Two strictly correlated electrons in a dot of 13 squares

In the continuous plane, the density ρ is constant on unit squares, listed with their lowest corners: A (0,0) 0.05, B (1,0) 0.1, C (0,1) 0.2, D (1,1) 0.1, E (2,1) 0.1, F (0,2) 0.25, G (1,2) 0.3, H (2,2) 0.25, J (0,3) 0.1, K (1,3) 0.15, L (2,3) 0.2, M (0,4) 0.1, P (1,4) 0.1. Pairs at distance d repel with w = 1/d. V is the least mean repulsion of any plan, a joint distribution of the 2 positions with density ρ.

Bounds on V are rounded outwards (lower ones down, upper ones up). Gaps come from the printed numbers.

With ∫rρ = (2.85, 5.15) and ∫r²ρ ≈ 21.13, the mean d² of a pair is at most about 2(21.13 − 34.65/2) = 7.61, which would need a fixed centre of mass. As w is falling and convex in d², V ≥ 0.362.

A plan on cell centres becomes a continuous one, with the same distances, when all particles slide together across their cells. This one gives V ≤ 0.440:
probability | cells | d² | repulsion, rounded
0.05 | AG | 5 | 0.447
0.05 | BG | 4 | 0.500
0.05 | BK | 9 | 0.333
0.2 | CL | 8 | 0.354
0.1 | DK | 4 | 0.500
0.1 | EJ | 8 | 0.354
0.25 | FH | 4 | 0.500
0.1 | GM | 5 | 0.447
0.1 | GP | 4 | 0.500

For a lower bound, take any plan and round each coordinate up or down at random, independently and without bias, to a mesh of spacing h. That adds a variance of h²/6 on average, so if w″ ≤ κ the repulsion rises by at most κh²/6 for each pair and axis, or κh²/3 in all. Lowering 1/d to (3c² − d²)/(2c³) for d < c makes κ = 2/c³. Whatever the plan, each cell's weight goes equally to its corners, giving node occupations m. So for any potential u on the nodes, the rounded plan costs at least the mesh bound, Σmu + min(repulsion − Σu), minimized over all their configurations. For h = 1 and c = 2.5, with an optimal u rounded:
y = 0, x = 0, 1, 2: m = 0.0125, 0.0375, 0.025; u = 0, 0.039, 0.022
y = 1, x = 0, 1, 2, 3: m = 0.0625, 0.1125, 0.075, 0.025; u = 0.076, 0.135, 0.118, 0.059
y = 2, x = 0, 1, 2, 3: m = 0.1125, 0.2125, 0.1875, 0.0875; u = 0.163, 0.259, 0.242, 0.133
y = 3, x = 0, 1, 2, 3: m = 0.0875, 0.2, 0.225, 0.1125; u = 0.18, 0.291, 0.274, 0.15
y = 4, x = 0, 1, 2, 3: m = 0.05, 0.1125, 0.1125, 0.05; u = 0.108, 0.195, 0.178, 0.091
y = 5, x = 0, 1, 2: m = 0.025, 0.05, 0.025; u = 0.032, 0.071, 0.054
Rounded down, Σmu is 0.3727 and the minimum is 0.003, with particles at (0, 2) and (2, 3).

Finer meshes, with upper bounds from sliding plans across cells of side h (the best of which stands for V in gap/V), give
h | nodes | c | mesh bound | κh²/3, rounded up | V ≥ | V ≤ | gap/V | time
1 | 22 | 2.5 | 0.375 | 0.043 | 0.332 | 0.440 | 27% | 0.02 s
1/2 | 69 | 2.4 | 0.391 | 0.013 | 0.378 | 0.411 | 8.2% | 0.03 s
1/3 | 142 | 2.4 | 0.3937 | 0.0054 | 0.3883 | 0.4070 | 4.6% | 0.05 s
1/4 | 241 | 2.3 | 0.3972 | 0.0035 | 0.3937 | 0.4052 | 2.9% | 0.1 s
1/6 | 517 | 2.3 | 0.3978 | 0.0016 | 0.3962 | 0.4039 | 1.9% | 0.4 s
1/8 | 897 | 2.3 | 0.3980 | 0.0009 | 0.3971 | 0.4035 | 1.6% | 2 s

Averages over the finest plan (uncertified):
one electron in | its partner's position | distance
A, around (0.5, 0.5) | (1.7, 2.8) | 2.6
B, around (1.5, 0.5) | (1.4, 3.0) | 2.6
C, around (0.5, 1.5) | (2.2, 3.3) | 2.5
D, around (1.5, 1.5) | (1.4, 4.0) | 2.6
E, around (2.5, 1.5) | (0.8, 3.2) | 2.4
F, around (0.5, 2.5) | (2.7, 2.7) | 2.4
G, around (1.5, 2.5) | (1.2, 2.8) | 2.5
H, around (2.5, 2.5) | (0.3, 2.6) | 2.4
J, around (0.5, 3.5) | (2.3, 1.9) | 2.5
K, around (1.5, 3.5) | (1.3, 1.0) | 2.6
L, around (2.5, 3.5) | (0.7, 1.9) | 2.5
M, around (0.5, 4.5) | (1.8, 2.3) | 2.6
P, around (1.5, 4.5) | (1.4, 2.0) | 2.5